Delsarte–Yudin and Cohn–Woo three-point bounds for 10 axes on ℝP³ with the logarithmic repulsion −ln r

N = 10 undirected axes in ℝ⁴ act as classical particles. Two at an angle θ have the distance r = sin θ. (As unit quaternions they are orientations of a rigid body, and θ is half the rotation angle.) The energy E sums −ln r over all 45 pairs, and E₀ is its minimum.

Bounds are rounded outwards (lower ones down, upper ones up). The percentages that pairs and triples leave or close come from the printed bounds.

With t = cos²θ, a pair has f(t) = −½ ln(1 − t). The zonal polynomials of ℝP³ are P₁ = (4t − 1)/3, P₂ = (16t² − 12t + 1)/5, P₃ = (64t³ − 80t² + 24t − 1)/7, P₄ = (256t⁴ − 448t³ + 240t² − 40t + 1)/9, … By the addition theorem, each structure factor S_k = 1 + (1/5) Σ_pairs P_k(t) is a sum of squares. For h = Σ c_k P_k,
E = 50 c₀ − 5 h(1) + Σ_pairs (f − h) + 5 Σ_(k≥1) c_k S_k,
so E₀ ≥ 50 c₀ − 5 h(1) if h ≤ f and c₁, c₂, … ≥ 0.

Where should h touch f? The uniform moments are ⟨t^j⟩ = 1/4, 1/8, … If S₁ to S_m vanished, a particle's 9 partners would have Σ t^j = 10⟨t^j⟩ − 1 = 3/2, 1/4, … up to j = m. Rule m, the Gauss or Radau quadrature for these sums, puts w partners at each root t of a polynomial. As f's derivatives are nonnegative, its Hermite interpolant there is an h ≤ f. Each has c_k ≥ 0, and proves E₀ ≥ 5 Σ w f. The last column is the rule's own 1 + Σ w P_(m+1)(t), which no real configuration can make negative. All entries are calculated from the unrounded t and w.
m | polynomial | t (w) | f(t) | lower bound | S_(m+1)
1 | 6t − 1 | 1/6 (9) | 0.09116 | 4.1022 | 0
The rule for m = 2 is the same. Rule 1 has S₃ = 2.4, S₄ = 0.12, S₅ = 1.1, S₆ = 1.5, S₇ = 0.34, and nothing negative up to k = 12, so by duality those degrees add nothing.

The tangent at t = 0.15 is, to 5 decimals,
h = 0.08126 + 0.58824(t − 0.15)
= −0.00698 + 0.58824t
= 0.14008 + 0.44118 P₁.
Here f − h = (t − 0.15)² f⁽²⁾(ξ)/2 ≥ 0, h(1) = 0.58126 and E₀ ≥ 4.097.

Rule 1 needs equiangular axes with Σ_z (x·z)(z·y) = (5/2) x·y. Among the 8 triangles on a pair, positive minus negative products of cosines would number (1/2)/√t = 1.2247, so 4.6124 would be positive, which isn't an integer. About one particle, each of its partners would see others at azimuthal cosines 0.29 (×4.612), −0.69 (×3.388), so (from the unrounded values) their structure factors on S² would start 0, 0, 0, 0, 3.78, 1.19, −0.71, first negative at k = 7.

For three distinct particles x, y, z let u = x·y, v = x·z, p = y·z − uv and q = (1 − u²)(1 − v²). The zonal polynomials of the azimuths about x become Q₀ = 1, Q₁ = p, Q₂ = (3p² − q)/2, Q₃ = (5p³ − 3pq)/2, Q₄ = (35p⁴ − 30p²q + 3q²)/8, Q₅ = (63p⁵ − 70p³q + 15pq²)/8, … Averaged over triples, for i, j of the parity of k, M_k[i, j] = 8⟨u^i v^j Q_k⟩ + ⟨u^(i+j) (1 − u²)^k⟩ is positive semidefinite, by the same addition theorem, and the Gram determinant requires q ≥ p². A semidefinite program adds this up to total degree D, and interval arithmetic verifies its bound.
D | moments | nearest shells t (w) with w > 0.06, uncertified | lower bound | seconds
8 | 14 | 0.17 (9) | no gain | 0.2
12 | 33 | 0.17 (9) | no gain | 0.5
16 | 63 | 0.0001 (0.5), 0.04 (0.1), 0.17 (7.6), 0.21 (0.8) | 4.12930 | 0.7
20 | 107 | 0.001 (0.4), 0.04 (0.2), 0.18 (8.4) | 4.13090 | 4.9

The best of 1000 numerical descents has, numerically, 2 kinds of site (6 + 4). Its pairs lie at t = 0.029 (×3), 1/9 (×6), 0.172 (×12), 0.195 (×24), where f = 0.01463, 0.05889, 0.09455, 0.1084 (at the unrounded t). Its verified energy gives 4.13090 ≤ E₀ ≤ 4.13438. Random positions average 8.692, so the correlation energy (the amount that the upper bound saves) is 4.558. Pairs alone leave 0.71% of the correlation energy. Triples close 0% of that at D = 8, 0% at D = 12, 84.2% at D = 16 and 89.2% at D = 20, leaving 0.076%.

At D = 16 the gain over pairs (uncertified) falls to 48% without M₁ and 95% without M₂. It stays above 95% without any one of q ≥ p², M₀, M₃, M₄ and M₅. These tests don't cover the other constraints. At D = 20, S₁ to S₃ are 0.00032, 0.054, 2.2 in the relaxed optimum and 1.6×10⁻⁵, 0.061, 2.2 in the trial. On the trial, the certificate's slack comes from penalized triangles (55%), M₃ (18%), M₁ (18%), M₂ (7%) and smaller terms (2%). No pair's slack can exceed the gap, so interval bounds on it show that a ground state has every r in [0.23, 0.31] or [0.56, 1].